Exactly solvable pieces for the spin-1/2 Heisenberg model on the stacked Union Jack lattice, J = (1/2, 1/2, −2/3, 1)

Spins 1/2 sit on the infinite stacked Union Jack lattice (identical layers directly above each other). Its 3D cell has two sites (A, B), and A(1,0,0) is A shifted by (1,0,0) cells. Each cell's eight bonds form four symmetry classes:
class 1, J₁ = 1/2: A–A(1,0,0), A–A(0,1,0) (in a layer, making sheets)
class 2, J₂ = 1/2: A–B, A–B(1,0,0), A–B(0,−1,0), A–B(1,−1,0) (in a layer, making sheets)
class 3, J₃ = −2/3: A–A(0,0,1) (between layers, making chains)
class 4, J₄ = 1: B–B(0,0,1) (between layers, making chains)
H = Σ J Sᵢ·Sⱼ counts each bond once, with ħ = 1. Bound the ground-state energy per site, e.

Decimal bounds are rounded outwards (lower ones down, upper ones up). Gaps and percentages come from the printed numbers.

Let cₖ be the mean of ⟨S·S⟩ over class k. The classes have 1, 2, 1/2 and 1/2 bonds per site, so e = (1/2)c₁ + c₂ − (1/3)c₃ + (1/2)c₄. An operator inequality on a small piece, averaged over its symmetry copies, constrains c₁, c₂, c₃ and c₄ in any state. Minimizing e under such constraints gives a lower bound. A piece's sites are numbered as listed, and a sum of spins shares its letter with its quantum number.

Single bonds allow −3/4 ≤ c₁, c₂, c₃, c₄ ≤ 1/4, so e ≥ −19/12, with the optimum c = (−3/4, −3/4, 1/4, −3/4).

Stars.
(a) On the four-arm star {A, A(1,0,0), A(−1,0,0), A(0,1,0), A(0,−1,0)}, K = S₂+S₃+S₄+S₅ and T = S₁+K give S₁·K = (1/2)T(T+1) − (1/2)K(K+1) − 3/8, with minimum −3/2 at (K, T) = (2, 3/2) (next −1 at (1, 1/2), then 0 at (0, 1/2)). Its four bonds of class 1 give 4c₁ ≥ −3/2, which the last optimum's −3 violates.
(b) On the six-arm star {B, A, A(−1,0,0), A(0,1,0), B(0,0,1), B(0,0,−1), A(−1,1,0)}, K = S₂+…+S₇ and T = S₁+K give S₁·K = (1/2)T(T+1) − (1/2)K(K+1) − 3/8, with minimum −2 at (K, T) = (3, 5/2) (next −3/2 at (2, 3/2), then −1 at (1, 1/2)). Its bonds 1–2, 1–3, 1–4, 1–7 (class 2) and 1–5, 1–6 (class 4) give 4c₂ + 2c₄ ≥ −2, which the last optimum's −9/2 violates.
By c₃ ≤ 1/4, (a) and (b), e = (1/3)(−c₃) + (1/8)(4c₁) + (1/4)(4c₂ + 2c₄) ≥ −1/12 − 3/16 − 1/2 = −37/48, now at c = (−3/8, −1/4, 1/4, −1/2).

Simplices.
(c) On the triangle {A, B, A(0,1,0)}, T = S₁+S₂+S₃ gives S₁·S₂ + S₁·S₃ + S₂·S₃ = (1/2)T(T+1) − 9/8, with minimum −3/4 at T = 1/2 (next 3/4 at 3/2). Its bonds 1–3 (class 1) and 1–2, 2–3 (class 2) give c₁ + 2c₂ ≥ −3/4, which the last optimum's −7/8 violates.
The new optimum also rests on a piece of an earlier kind.
(d) On the two-arm star {B, B(0,0,1), B(0,0,−1)}, K = S₂+S₃ and T = S₁+K give S₁·K = (1/2)T(T+1) − (1/2)K(K+1) − 3/8, with minimum −1 at (K, T) = (1, 1/2) (next 0 at (0, 1/2), then 1/2 at (1, 3/2)). Its two bonds of class 4 give 2c₄ ≥ −1, which the last optimum's −1 just meets.
By c₃ ≤ 1/4, (d) and (c), e = (1/3)(−c₃) + (1/4)(2c₄) + (1/2)(c₁ + 2c₂) ≥ −1/12 − 1/4 − 3/8 = −17/24, now at c = (−1/4, −1/4, 1/4, −1/2).

Complete multipartite pieces gain nothing, as c = (−1/4, −1/4, 1/4, −1/2) still satisfies all 6 inequalities kept for these pieces, which aren't listed here.

Pieces with weighted inner bonds.
(e) On the 7-site piece {B, B(0,0,1), B(0,0,−1), A, A(−1,1,0), A(−1,0,0), A(0,1,0)}, K = S₄+S₅, L = S₆+S₇, M = K+L, N = S₂+S₃+M and T = S₁+N give 2S₁·N + K·L = T(T+1) − N(N+1) + (1/2)M(M+1) − (1/2)L(L+1) − (1/2)K(K+1) − 3/4, with minimum −4 at (K, L, M, N, T) = (1, 1, 0, 1, 1/2) and (1, 1, 1, 2, 3/2) (next −3). Its bonds 4–6, 4–7, 5–6, 5–7 (class 1), 1–4, 1–5, 1–6, 1–7 (class 2) and 1–2, 1–3 (class 4), counted with their weights, give 4c₁ + 8c₂ + 4c₄ ≥ −4, which the last optimum's −5 violates.
By c₃ ≤ 1/4 and (e), e = (1/3)(−c₃) + (1/8)(4c₁ + 8c₂ + 4c₄) ≥ −1/12 − 1/2 = −7/12, now at c = (−1/4, −1/8, 1/4, −1/2).

Trial states give upper bounds.
Put B down and A up, reversing with each step along the third axis. Then 0 of 2, 4 of 4, 1 of 1 and 1 of 1 bonds are antiparallel, so c = (1/4, −1/4, −1/4, −1/4) and e ≤ −1/6 < −0.1666.
Or isolate the square {A, A(1,1,0), A(1,0,0), A(0,1,0)} and the bonds {B, B(0,0,1)} and {B(0,0,2), B(0,0,3)}, repeated by (1,1,−1), (1,0,1) and (1,−1,−1). Rotation-averaged ground states make all other bonds vanish. On {A, A(1,1,0), A(1,0,0), A(0,1,0)}, K = S₁+S₂, L = S₃+S₄ and T = K+L give (1/2)K·L = (1/4)T(T+1) − (1/4)L(L+1) − (1/4)K(K+1), with minimum −1 at (K, L, T) = (1, 1, 0). So e ≤ (−1 − 2 × 3/4)/8 = −5/16 = −0.3125.

Each row keeps the pieces above it, except in the last column. Gaps run from the exact fractions above to the −5/16 of the product of pieces, relative to its magnitude.
pieces added | inequalities kept for these pieces (the strongest for each left side) | e ≥ | gap | e ≥ from these and single bonds
single bonds | 8 | −1.5834 | 407% | −1.5834
stars | 26 | −0.7709 | 147% | −0.7709
simplices | 1 | −0.7084 | 127% | −0.8334
complete multipartite pieces | 6 | −0.7084 | 127% | −0.9584
pieces with weighted inner bonds | 50 | −0.5834 | 87% | −0.5834
The last column also rests on:
  4c₂ ≥ −2, from equal weights on the square {A, A(1,0,0), B(1,0,0), B(1,−1,0)} (opposite corners first)
  4c₁ + 4c₂ ≥ −2, from equal weights on the square pyramid {B, A, A(−1,1,0), A(−1,0,0), A(0,1,0)}
  for simplices, e = (1/3)(−c₃) + (1/2)c₄ + (1/2)(c₁ + 2c₂) ≥ −1/12 − 3/8 − 3/8 = −5/6
  for complete multipartite pieces, e = (1/3)(−c₃) + (1/2)c₄ + (1/8)(4c₂) + (1/8)(4c₁ + 4c₂) ≥ −1/12 − 3/8 − 1/4 − 1/4 = −23/24
Of the inequalities kept in all rows together, 76 aren't printed above, as no bound in the table needs them.

So −0.5834 ≤ e ≤ −0.3125. The product of pieces, with c = (−1/4, 0, 0, −3/8), leaves slack 1/4 in c₃ ≤ 1/4 and 3/2 in (e). Multiplied by 1/3 and 1/8, that is 31% and 69% of the gap of 13/48. With e ≤ −5/16, single bonds and the lettered inequalities force c₁ ≥ −0.375; −0.500 ≤ c₂ ≤ 0.209; c₃ ≥ −0.563; c₄ ≥ −0.500.

Varying J₁ alone also uses:
  2c₁ + 8c₂ + 4c₄ ≥ −7/2, from weights 2 (1–2, 1–3, 1–4, 1–5, 1–6, 1–7) and 1 (4–5, 6–7) on the 7-site piece {B, B(0,0,1), B(0,0,−1), A, A(0,1,0), A(−1,0,0), A(−1,1,0)}
The bound is then a broken line:
J₁ | optimal c | e ≥
0 to 1/4 | (1/4, −3/8, 1/4, −1/4) | −7/12 + (1/4)J₁
1/4 to 1/2 | (−1/4, −1/8, 1/4, −1/2) | −11/24 − (1/4)J₁
1/2 to 2 | (−3/8, −1/16, 1/4, −1/2) | −19/48 − (3/8)J₁